Bounds from closed walks for the mass-imbalanced Hubbard model on a two-dimensional net with four-rings, hexagons, 12-rings and six sites per cell at n = 1

Spin-½ electrons move on an infinite two-dimensional lattice with sites A, B, C, D, E and F in each cell. Each cell's bonds, with the far end's cell offset in brackets, are of four types:
  α: B–E, B–F, D–E, D–F, with t↑ = 1, t↓ = 0.5
  β: D–A(0,1), C–B(1,1), with t↑ = 1, t↓ = 0.5
  γ: E–F(1,1), F–E(1,1), with t↑ = 1, t↓ = 0.5
  δ: A–C, with t↑ = 2, t↓ = 1
Coordination numbers are 2 for A and C, 3 for B and D, and 4 for E and F.

  H = Σ_bonds [−t↑ T↑_ij − t↓ T↓_ij] + Σ_sites U d_i,

with T↑_ij = c†_i↑ c_j↑ + h.c., T↓_ij = c†_i↓ c_j↓ + h.c., n_i = n_i↑ + n_i↓ and d_i = n_i↑ n_i↓. Here U = 4. There is n = 1 electron per site, with any magnetization, and e is the ground-state energy per site. What do closed walks prove about e and ⟨d⟩?

Bounds are rounded outwards (lower ones down, upper ones up). Gaps come from the printed bounds, as does the percentage after “at least”, which is rounded down.

The Langer–Mattis bound. The lattice is bipartite, so averaging over particle–hole conjugation makes every ⟨n_iσ⟩ = ½. Then b_iσ = (2n_i,−σ − 1)c_iσ has {b, b†} = 1 and ⟨{c, b†}⟩ = 0, so c and b obey Pauli's principle as two orbitals would. Since d = (c†b + b†c)/4 + n_σ/2, H is quadratic in them apart from U/4 per site, and a level ε of the spin-up hopping matrix gives the block [[ε, 2/3], [2/3, 0]] for spin up and 0.5 times that for spin down, with U shared in the ratio of the hoppings. Filling the negative levels gives
  e ≥ 1 − avg √(0.5625ε² + 1),
where avg is the mean over that matrix's spectrum. The Fermi sea of the mean hopping in a staggered magnetic field ±Δ has ⟨d_i⟩ = ¼ − m_i², m_i being its staggered shift of ⟨n_i↑⟩. With |U|m² ≥ 2Δm − Δ²/|U|,
  e ≤ 1 + Δ²/4 − avg √(0.5625ε² + Δ²).

At wave vector k the levels solve ε⁶ − (12 + 2 cos(2k₁ + 2k₂))ε⁴ + (8 cos(k₁ + k₂))ε³ + (33 + 12 cos(2k₁ + 2k₂))ε² − (40 cos(k₁ + k₂) − 8 cos(k₁ + 2k₂))ε − 2 − 8 cos k₂ − 2 cos(2k₁ + 2k₂) − 8 cos(2k₁ + 3k₂) = 0. Let w count the walks of j steps to each site, weighted by the product of their t. Then Σw², averaged over the start, is M_2j = avg ε^2j.
  From A (and likewise C), by j:
    1: 2 on C; 1 on D(0,−1). Σw² = 5.
    2: 5 on A; 2 on B(1,1); 1 on E(0,−1), F(0,−1). Σw² = 31.
    3: 12 on C; 7 on D(0,−1); 2 on B(0,−1), E(1,1), F(1,1); 1 on E(−1,−2), F(−1,−2), E(1,0), F(1,0). Σw² = 209.
    4: 31 on A; 16 on B(1,1); 11 on E(0,−1), F(0,−1); 4 on D(1,1); 2 on B(−1,−2), C(−1,−2), D(−1,−2), E, F, B(1,0), D(1,0), E(2,2), F(2,2); 1 on E(−2,−3), F(−2,−3), E(2,1), F(2,1). Σw² = 1515.
    5: 78 on C; 53 on D(0,−1); 24 on 3 sites; 16 on 4 sites; 4 on 6 sites; 2 on 12 sites; 1 on 4 sites. Σw² = 11793.
  From B (and likewise D), by j:
    1: 1 on C(−1,−1), E, F. Σw² = 3.
    2: 3 on B; 2 on A(−1,−1), D; 1 on E(−1,−1), F(−1,−1), E(1,1), F(1,1). Σw² = 21.
    3: 7 on C(−1,−1), E, F; 2 on D(−1,−2), B(−1,−1), D(−1,−1), A(0,1), B(1,1), D(1,1); 1 on E(−2,−2), F(−2,−2), E(2,2), F(2,2). Σw² = 175.
    4: 21 on B; 16 on A(−1,−1), D; 12 on E(−1,−1), F(−1,−1), E(1,1), F(1,1); 4 on C(0,1); 2 on B(−2,−2), C(−2,−2), D(−2,−2), E(−1,−2), F(−1,−2), A(−1,0), C, A(1,2), B(2,2), D(2,2); 1 on E(−3,−3), F(−3,−3), E(3,3), F(3,3). Σw² = 1589.
    5: 61 on E, F; 53 on C(−1,−1); 26 on 4 sites; 24 on A(0,1); 20 on D(−1,−2); 17 on 4 sites; 4 on 6 sites; 2 on 12 sites; 1 on 4 sites. Σw² = 15235.
  From E (and likewise F), by j:
    1: 1 on F(−1,−1), B, D, F(1,1). Σw² = 4.
    2: 4 on E; 2 on F; 1 on E(−2,−2), B(−1,−1), C(−1,−1), D(−1,−1), A(0,1), B(1,1), D(1,1), E(2,2). Σw² = 28.
    3: 7 on F(−1,−1), B, D, F(1,1); 4 on E(−1,−1), E(1,1); 2 on A(−1,−1), C(0,1); 1 on F(−3,−3), B(−2,−2), C(−2,−2), D(−2,−2), A(−1,0), C, A(1,2), B(2,2), D(2,2), F(3,3). Σw² = 246.
    4: 28 on E; 22 on F; 12 on 4 sites; 11 on C(−1,−1), A(0,1); 10 on E(−2,−2), E(2,2); 6 on F(−2,−2), F(2,2); 2 on 6 sites; 1 on 10 sites. Σw² = 2392.
Carried on to j = 6, this gives M_2 = (2 × 5 + 2 × 3 + 2 × 4)/6 = 4, M_4 = (2 × 31 + 2 × 21 + 2 × 28)/6 = 80/3, M_6 = (2 × 209 + 2 × 175 + 2 × 246)/6 = 210, M_8 = (2 × 1515 + 2 × 1589 + 2 × 2392)/6 = 1832, M_10 = 51422/3 and M_12 = 505430/3.

In x = ε², the square root has negative even derivatives and positive odd ones. So Gauss's quadrature overestimates its mean, and Radau's, with an extra node at x = 0, underestimates it.
  One Gauss node, at M_2: e ≥ 1 − √(0.5625 × 4 + 1) ≥ −0.8028.
  One Radau node, at M_4/M_2 = 20/3 with weight M_2²/M_4 = 0.6, and Δ = 1.5: 1 + 0.5625 − (0.4) × 1.5 − (0.6)√(0.5625 × 20/3 + 2.25) gives e ≤ −0.5071.
More nodes are zeros of the orthogonal polynomials P_(j+1) = εP_j − a_j P_(j−1), with a_j = 4, 8/3, 145/48, 8629/2320, ≈2.7025, ≈3.1455. Numbers marked ≈ are rounded from exact fractions, which the later steps use. An equation with ≈ has rounded coefficients, and the nodes solve the exact one. Each sum is of weight × square root, and its bound is certified from unrounded values.
  Gauss, to M_6: 48x² − 465x + 580 = 0 at 1.47053 and 8.21697; 0.62507 × 1.35173 + 0.37493 × 2.37109 ≈ 1.73392, so e ≥ −0.7340.
  Radau, to M_8, Δ = 1.5: 290x² − 3888x + 10695 = 0 at 3.86498 and 9.54192; 0.26894 × 1.50000 + 0.52417 × 2.10334 + 0.20689 × 2.75995 ≈ 2.07692, so e ≤ −0.5144.
  Gauss, to M_10: 8629x³ − 139008x² + 544143x − 281782 = 0 at 0.60901, 5.21137 and 10.28902; 0.41043 × 1.15869 + 0.45613 × 1.98277 + 0.13344 × 2.60530 ≈ 1.72761, so e ≥ −0.7277.
  Radau, to M_12, Δ = 1.5: x³ − 19.255x² + 105.23x − 148.66 ≈ 0 at 2.191354, 6.306415 and 10.757129; 0.209865 × 1.500000 + 0.340847 × 1.866182 + 0.354992 × 2.407770 + 0.094296 × 2.881126 ≈ 2.077298, so e ≤ −0.5147.
Walks of 16 steps give −0.7269 ≤ e ≤ −0.5148, and of 24 or 32 steps give −0.7268 ≤ e ≤ −0.5148, in <0.1 s. By Radau's rule the lower formula is at most −0.7267.

Anderson's bound instead spreads one cell of H − μN over equivalent terms of an operator h on the sites A00 C00 E00 B11 E11 F11, numbered from 1, and takes its lowest level over all particle numbers. Sites are named by position, so B10 is site B of cell (1,0). The best weights, at μ = 2, round to
  h = −0.49 T↓_45 − 1.51 T↓_46 − T↓_24 − T↓_36 − T↓_12 − 0.98 T↑_45 − 3.02 T↑_46 − 2 T↑_24 − 2 T↑_36 − 2 T↑_12 + 1.84 d_1 + 6.16 d_2 + 8 d_4 + 1.7 d_3 − 0.33 d_5 + 6.63 d_6 − 0.92 n_1 − 3.08 n_2 − 4 n_4 − 0.85 n_3 + 0.16 n_5 − 3.31 n_6.
With 0, 1, 2, … electrons the lowest levels are about 0.00, −7.61, −11.92, −15.10, −16.47, −17.30, −17.412, −17.31, −16.48, −15.11, −11.93, −7.61, 0.00. The proved minimum gives e ≥ [−17.4122 + 2 × 6]/6 ≥ −0.9021.
Below, U varies, and the best bounds' gap is relative to |upper bound|.
U | Langer–Mattis | cluster | upper bound | gap
1 | −1.1070 | −1.4370 | −1.0590 | 4.5%
2 | −0.9510 | −1.2302 | −0.8287 | 15%
4 | −0.7268 | −0.9021 | −0.5148 | 41%
8 | −0.4737 | −0.5315 | −0.2747 | 72%
16 | −0.2667 | −0.2759 | −0.1397 | 91%
The cluster is better in no row. At large U the two formulas tend to −4.5/|U| and −2.25/|U|.

At U = 4, a matrix-product state of bond dimension 120 on independent strips improves the upper bound to −0.5804, so at least 30% of the gap between the two 32-step bounds lies on the upper side. Thus −0.7268 ≤ e ≤ −0.5804. The lower bound comes from walks of 32 steps, by a separate certificate that is not shown. Since e is concave in U with slope ⟨d⟩, the chord to U = 8 gives ⟨d⟩ ≥ (−0.4737 + 0.5804)/4 ≥ 0.026, and that to U = 1 gives ⟨d⟩ ≤ (−0.5804 + 1.1070)/3 ≤ 0.176. Uncertified, the lower formula's slope is 0.090, and the best trial state has 0.093.